Delsarte–Yudin bounds for 42 particles on a circle with the dome-shaped repulsion max(0, 1 − (r/1.1)²)²

N = 42 classical particles lie on the unit circle in ℝ², and r is the chord between two. The energy E sums max(0, 1 − (r/1.1)²)² over all 861 pairs, and E₀ is its minimum. Particles may coincide.

Bounds, including those on the energy's second difference in N, are rounded outwards (lower ones down, upper ones up). Gaps and the slack on the trial come from the printed bounds.

Write max(0, 1 − (r/1.1)²)² as f(t), with t = x·y = 1 − r²/2. For a pair at the angle θ put P_k(t) = cos kθ. By the addition theorem, each structure factor S_k = 1 + (1/21) Σ_pairs P_k(t) is a sum of squares. For h = Σ c_k P_k,
E = 882 c₀ − 21 h(1) + Σ_pairs (f − h) + 21 Σ_(k≥1) c_k S_k,
so E₀ ≥ 882 c₀ − 21 h(1) if h ≤ f and c₁, c₂, … ≥ 0. Numerically f = 0.191 + 0.348 P₁ + 0.260 P₂ + 0.152 P₃ + 0.0599 P₄ + 0.00538 P₅ − 0.0123 P₆ − 0.00829 P₇ + 0.000349 P₈ + … The negative P₆ term rules out h = f.

Linear programs find h, and interval arithmetic proves h ≤ f. The dual optimum (uncertified) gives a particle w partners at each contact point t, and its first negative S_k shows the least degree worth trying next. Up to degree 1 nothing beats h = 0 noticeably.
degree | t (w) with w ≥ 0.01 | f(t) | lower bound | next S_k ≤ −0.002 (k ≤ 42) | seconds
2 | −1 (13.9), 0.475 (27.1) | 0, 0.017 | 9 | S₃ = −40 | 0.06
3 | −0.711 (20.8), 0.685 (20.2) | 0, 0.23 | 97.4 | S₄ = −40 | 0.05
4 | −1 (7.4), −0.454 (14.5), 0.551 (13.6), 1 (5.5) | 0, 0, 0.066, 1 | 134.059 | S₅ = −8.2 | 0.04
5 | −1 (7), −0.5 (14), 0.5 (14), 1 (6) | 0, 0, 0.03, 1 | 134.855542 | – | 0.07

The best of 300 descents puts the particles on 6 sites, to within r = 0.02: 6 sites holding 7. Pairs of sites lie at t = −1 (×3), −1/2 (×6), 1/2 (×6). Its S_k start 0, 0, 0, 0, 0, 42, 0, 0. Its verified energy gives 134.855542 ≤ E₀ ≤ 134.855543. Random positions average 164.56, so the correlation energy (the amount that the upper bound saves) is 29.70. Relative to the correlation energy, the gap is 424% at degree 2, 126% at 3, 2.7% at 4 and under 0.0001% at 5.

A short certificate is exactly
h = 0.176699 + 0.33396 P₁ + 0.26334 P₂ + 0.15663 P₃ + 0.05995 P₄ + 0.00942 P₅,
with h ≤ f proved on 19 subintervals. It has h(1) = 0.999999 against f(1) = 1, so E₀ ≥ 134.84853. Its slack on the trial is 0.00701. From unrounded values, the S_k supply under 0.1% of that. The table shares out the rest, assigning the trial's pairs to the nearest local minimum of f − h.
t | P₁, P₂, P₃, P₄, P₅ | f | h | pairs | share of slack
−1 | −1, 1, −1, 1, −1 | 0 | −0.000021 | 147 | 44.1%
−0.5 | −0.5, −0.5, 1, −0.5, −0.5 | 0 | −0.000006 | 294 | 25.2%
0.5 | 0.5, −0.5, −1, −0.5, 0.5 | 0.030121 | 0.030114 | 294 | 28.9%
1 | 1, 1, 1, 1, 1 | 1.000000 | 0.999999 | 126 | 1.8%

The same h gives E₀ ≥ 0.0883495N² − 0.4999995N for every N.
N | lower | trial's sites × occupancy | upper
40 | 121.359 | 4×7 + 2×6 | 121.929
41 | 128.015 | 5×7 + 1×6 | 128.386
42 | 134.84853 | 6×7 | 134.855543
43 | 141.858 | 1×8 + 5×7 | 142.238
44 | 149.044 | 2×8 + 4×7 | 149.627
With the best bounds for 42, this puts E₀(43) − 2E₀(42) + E₀(41) between 0.16 and 0.92.

Must particles come close? If all pairs have r ≥ r₀, h ≤ f is only needed there, and degree 42 gives E ≥ 134.964 for r₀ = 0.02. That exceeds the upper bound, so every ground state has a pair with r < 0.02.